How low can the lattice energy of rigid-ion Li₃P be, over all crystal structures?

Ions are modelled as classical hard spheres with central point charges: Li⁺ of radius 0.75 Å and P³⁻ of radius 2.1 Å. Two ions that don't overlap have the energy Z_i Z_j/r, with r in Å, so the unit is e²/(4πε₀ Å), about 14.4 eV. The radii only define a model, which needn't reproduce a real compound. Bound E₀, the infimum of the Ewald energy per formula unit over all periodic arrangements with the composition Li₃P, at any density and with any cell.

Bounds are rounded outwards (lower ones down, upper ones up). Gaps and the bounds on M come from the printed energy bounds.

Onsager spreads each charge over its ion's surface. By Newton's theorem no pair energy changes, and the total with the self-energies Z²/(2R) is a nonnegative field energy. So E₀ ≥ −(3/0.75 + 9/2.1)/2 ≈ −(4 + 4.2857)/2 ≥ −4.143. Shells of like sign may overlap, since that only lowers their repulsion. So the cations' shells can grow by δ if the anions' shrink by δ. The best δ solves 3/(0.75 + δ)² = 9/(2.1 − δ)², and δ = 0.29 gives E₀ ≥ −(3/1.04 + 9/1.81)/2 ≈ −(2.8846 + 4.9724)/2 ≥ −3.929.

The contact distances are Li–Li 1.5, Li–P 2.85, P–P 4.2, and the radius ratio is 0.36. Each structure type (or its antitype) below has its free parameters tuned within a range and is shrunk until ions touch. Only the nearest shells are listed.
type | P around Li | touching, to 0.5% | volume (Å³) | E, at most
BiF₃ | 2.67 at 2.85, 2 at 3.29 | Li–P | 71.3 | −3.361
Y(OH)₃ (c/a = 0.63) | 3 at 2.85, 1 at 4.45 | Li–P | 102 | −3.314
Na₃As (c/a = 1.63) | 1.67 at 2.85, 2 at 3.08 | Li–P | 84.7 | −3.288
Li₃N (c/a = 1.16) | 2.67 at 2.85, 6 at 5.70 | Li–P | 120 | −3.279
AuCu₃ | 4 at 2.97, 8 at 5.14 | P–P | 74.1 | −3.221
ReO₃ | 2 at 2.85, 8 at 6.37 | Li–P | 185 | −3.141
The first is Fm-3m with a = 6.582, P at (0, 0, 0), Li at (1/2, 1/2, 1/2) and (1/4, 1/4, 1/4).
The BiF₃ type lies 0.568 above the better smearing bound. No shells overlap in it, so all of that is field energy.

More generally, replace each pair energy by a smooth h_ij(r) that is no larger beyond contact. If the matrix of Fourier transforms ĥ_ij(k) is positive semidefinite, the sum of h over all pairs and self-pairs is a sum of squares over k, so E₀ ≥ −[3h_LiLi(0) + h_PP(0)]/2. A semidefinite program takes h_ij as a Gaussian-smoothed pair energy plus a polynomial in r² times a Gaussian, and interval arithmetic verifies it. Its dual is the relaxed optimum, a set of neighbour shells (uncertified, and counted only above 0.02 neighbours) that no crystal need have. Gaps are relative to the best lattice energy found.
method | P touching Li | h_LiLi(0), h_PP(0) | lower bound | gap | seconds (per Gaussian width)
ionic radii | – | 1.333, 4.286 | −4.143 | 23% | –
shifted radii | – | 0.962, 4.972 | −3.929 | 17% | –
degree 3 | 4.82 | 0.820, 4.812 | −3.636 | 8.2% | 0.6
degree 7 | 4.65 | 0.8276, 4.5988 | −3.541 | 5.4% | 1.4
degree 15 | 4.59 | 0.8293, 4.5784 | −3.534 | 5.1% | 2.4
degree 23 | 4.59 | 0.829, 4.578 | −3.533 | 5.1% | 3.7
So −3.533 ≤ E₀ ≤ −3.361.

nearest shells | relaxed optimum | BiF₃ type
Li around Li | 8.45 at 2.79, 18.6 at 4.50 | 5.33 at 2.85, 4 at 3.29
P around Li | 4.59 at 2.85, 10.3 at 5.21 | 2.67 at 2.85, 2 at 3.29
P around P | 13.2 at 4.48, 4.9 at 6.66 | 12 at 4.65, 6 at 6.58
Without the hard cores between like charges, the gap grows by less than a hundredth of itself.

Write E = −3M/2.85, so that M is the Madelung constant at the contact distance. The BiF₃ type has M ≥ 3.192, and no arrangement of these ions has M > 3.357.